A donor in a parabolic well and a parallel magnetic field

The confinement has ω_x = 0.25, and B = 0.2 lies along z. In effective atomic units and without spin, H = ½(p + A)² + 0.03125x² − 1/r, with A = (0, 0.2x, 0). Enclose E, the lowest level with even parity under (x, y) → (−x, −y) and odd parity under z → −z, in the 3D continuum.

Bounds, including intermediate ones, are rounded outwards (lower ones down, upper ones up). Gaps and percentages come from the printed numbers.

Expanded, H = H₀ − 1/r with H₀ = ½p² + 0.05125x² + 0.2x p_y. Its normal modes have Ω⁴ − 0.1025Ω² = 0, or Ω = 0 and 0.3202, and motion along z is free. So its spectrum in the sector starts at E₀ ≈ 0.1601.

By the diamagnetic inequality in the half-space z > 0, 0.415(p + A)² − 1/r ≥ −0.125/0.83. The rest of H is at least 0.0542, so E ≥ −0.0965. Giving 0.3p² to the attraction puts its level n = 2 at −0.125/0.6. Then H₀ − 0.3p² has Ω⁴ − 0.041Ω² = 0, or Ω = 0 and 0.2025, so it's at least 0.1012. Together, E ≥ −0.1072. From above, the trial function r e^(−λr) with nℓ, m = 2p, 0 has ⟨H⟩ = 0.5λ² − 0.5λ + 0.076875/λ², and λ = 0.8 gives E ≤ 0.0402.

To prove E ≥ ε, show that H − ε has no negative eigenvalue. For a share t of the kinetic energy, write H − ε = [t(p² + λ²)/2 − 1/r] + W. The bracket is diagonal in the Sturmians, which are Coulomb functions with the common exponent λ and ⟨1/r⟩ = 1. Its entries are tλn − 1, with n = radial nodes + ℓ + 1, so only the first few are negative. If W ≥ 0, then W ≥ WP(PWP)⁻¹PW for any projector P (Aronszajn), and with P on a few Sturmians that leaves a finite matrix. For one function φ, with w = ⟨s, Wφ⟩ on each Sturmian s, the determinant changes sign, so that one negative eigenvalue is lifted, if ⟨φ, Wφ⟩ + Σw²/(tλn − 1) < 0. Sturmians left out of a table have w = 0.

Take t = 0.44, λ = 0.9 and ε = −0.065. Then H₀ − 0.22p² has Ω⁴ − 0.0574Ω² = 0, or Ω = 0 and 0.23958, so it's at least 0.11979. That is at least ε + tλ²/2 = 0.1132, so W ≥ 0. For the single Sturmian φ with nℓ, m = 2p, 0,
  Wφ = [1.008/r − 0.34 + 0.05125x² + 0.2x p_y]φ.
The table has each operator's element between s and φ at λ = 1. By scaling, w is their sum with the weights −0.34/0.9 ≈ −0.377778, 0.05125/0.9³ ≈ 0.0703018 and 0.2/0.9 ≈ 0.222222, plus 1.008 for s = φ.
s (nℓ, m) | overlap | x² | x p_y | w | tλn − 1 | w²/(tλn − 1)
2p, 0 | 2 | 3 | 0 | 0.46335 | −0.208 | −1.0322
3p, 0 | −1 | −9/2 | 0 | 0.061420 | 0.188 | 0.020066
4p, 0 | 0 | 9√10/10 | 0 | 0.20008 | 0.584 | 0.068548
4f, 2 | 0 | 2√3 | √3/2 | 0.43598 | 0.584 | 0.32548
4f, 0 | 0 | −6√10/5 | 0 | −0.26678 | 0.584 | 0.12187
4f, −2 | 0 | 2√3 | −√3/2 | 0.051083 | 0.584 | 0.00447
5p, 0 | 0 | −3√5/10 | 0 | −0.047160 | 0.98 | 0.00227
5f, 2 | 0 | −√6/2 | 0 | −0.086102 | 0.98 | 0.0075649
5f, 0 | 0 | 3√5/5 | 0 | 0.094320 | 0.98 | 0.0090778
5f, −2 | 0 | −√6/2 | 0 | −0.086102 | 0.98 | 0.0075649
The last column and ⟨φ, Wφ⟩ = 0.46335 add up to −0.0019 < 0. That lifts the bracket's only negative entry, so E ≥ −0.065.

A mixture φ = Σ c·s does better, at t = 0.6, λ = 0.7 and ε = −0.051. Then H₀ − 0.3p² has Ω⁴ − 0.041Ω² = 0, or Ω = 0 and 0.20248, so it's at least 0.10124. That covers ε + tλ²/2 = 0.096. With ⟨X⟩ for ⟨s, Xφ⟩ at λ = 0.7,
  w = ⟨s, Wφ⟩ = 0.28·n·c − 0.194⟨1⟩ + 0.05125⟨x²⟩ + 0.2⟨x p_y⟩.
s (nℓ, m) | c | ⟨1⟩ | ⟨x²⟩ | ⟨x p_y⟩ | w | tλn − 1 | w²/(tλn − 1)
2p, 0 | 5 | 12.857 | 30.612 | 0 | 1.8746 | −0.16 | −21.963
3p, 0 | 1 | −2.8571 | −30.612 | 0 | −0.17459 | 0.26 | 0.11724
4p, 0 | 0 | −2.2588 | 0 | 0 | 0.43821 | 0.68 | 0.28239
4f, 2 | 0 | 0 | 25.249 | 4.9487 | 2.2838 | 0.68 | 7.6702
4f, 0 | 0 | 0 | −27.658 | 0 | −1.4175 | 0.68 | 2.9549
4f, −2 | 0 | 0 | 25.2486 | −4.94872 | 0.30425 | 0.68 | 0.13613
5p, 0 | 0 | 0 | 13.6902 | 0 | 0.70162 | 1.1 | 0.44752
5f, 2 | 0 | 0 | 7.1414 | 1.7496 | 0.71592 | 1.1 | 0.46595
5f, 0 | 0 | 0 | −7.8230 | 0 | −0.40093 | 1.1 | 0.14613
5f, −2 | 0 | 0 | 7.141370 | −1.749636 | 0.016068 | 1.1 | 2.35e-4
6p, 0 | 0 | 0 | −5.1744 | 0 | −0.26519 | 1.52 | 0.0463
6f, 2 | 0 | 0 | −7.5746 | 0 | −0.38820 | 1.52 | 0.099144
6f, 0 | 0 | 0 | 8.2975 | 0 | 0.42525 | 1.52 | 0.11897
6f, −2 | 0 | 0 | −7.5746 | 0 | −0.38820 | 1.52 | 0.099144
Here Σ cw = 9.198 and the last column sums to −9.379. Their total is negative, so E ≥ −0.051.

Now P takes all Sturmians with n ≤ N. The upper bound is Rayleigh–Ritz's in the same shells, with its own λ, and both are checked in interval arithmetic.
N | functions | λ | t | lower | upper | gap/binding | seconds, given λ
2 | 1 | 0.9 | 0.44 | −0.065 | 0.041 | 0.58 | 0.01
3 | 2 | 0.7 | 0.6 | −0.049 | 0.031 | 0.44 | 0.03
4 | 6 | 1 | 0.34 | −0.040 | −0.010 | 0.16 | 0.03
6 | 19 | 1.2 | 0.236 | −0.0301 | −0.0203 | 0.053 | 0.05
8 | 44 | 1.2 | 0.23 | −0.0257 | −0.02271 | 0.016 | 0.02
11 | 110 | 1.2 | 0.228 | −0.02395 | −0.02329 | 0.0036 | 0.2
15 | 280 | 1.2 | 0.22 | −0.023536 | −0.023461 | 4.1e-4 | 0.4
18 | 489 | 1.5 | 0.15 | −0.0234814 | −0.0234725 | 4.8e-5 | 1
With E₀ ≈ 0.16007811, the binding energy obeys 0.1835506 ≤ E₀ − E ≤ 0.1835596, and relative gaps use its lower end. The earlier lower bounds fall short of the best upper one by 40% (diamagnetic inequality), 46% (shared kinetic energy), 23% (one-function projection) and 15% (mixture). For a host like CdTe (mass 0.1, permittivity 10) the energy unit is 27.2 meV, so this level lies about 4.99 meV below E₀ at 4.70 T.

Perturbation theory from −1/8 adds 0.3075 at first order, and −1.109 (ℓ = 1) and −1.808 (ℓ = 3) at second order. Its total, −2.73, is below the best lower bound by 1470% of the binding energy.

Keeping only the lowest angular momenta, at N = 15 and the same λ, with t searched afresh:
max ℓ | its weight in ψ at N = 18 (uncertified) | lower | upper
1 | 0.8980 | −0.071 | 0.029
3 | 0.0869 | −0.039 | −0.012
5 | 0.0124 | −0.0285 | −0.0208
7 | 0.0021 | −0.0249 | −0.02281
9 | 4.1e-4 | −0.02390 | −0.02330

The best Ritz function's moments (uncertified), with the first trial's in brackets, are ⟨1/r⟩ ≈ 0.319 (0.400), ⟨x²⟩ ≈ 1.50 (2.34), ⟨y²⟩ ≈ 3.58 (2.34), ⟨z²⟩ ≈ 12.5 (7.03) and ⟨L_z⟩ ≈ 0.119 (0).

Varying a factor on the confining frequencies:
factor | E₀ | binding at least | at most
0.3 | 0.1068 | 0.18397 | 0.18400
0.7 | 0.1329 | 0.18288 | 0.18292
1 | 0.1601 | 0.18355 | 0.18356
1.4 | 0.2016 | 0.18531 | 0.18550
So the binding energy isn't monotonic in it.

The sector's lowest level of H + gx² is concave in g, and its slope is the mean ⟨x²⟩. So the chords between lower bounds at ±g and E ≤ −0.0234725 enclose that mean.
g | lower at g | lower at −g | mean ≥ | ≤
0.009 | −0.0105359 | −0.0377499 | 1.43 | 1.59
0.0009 | −0.0221342 | −0.0248416 | 1.487 | 1.522
0.00009 | −0.0233461 | −0.0236168 | 1.40 | 1.61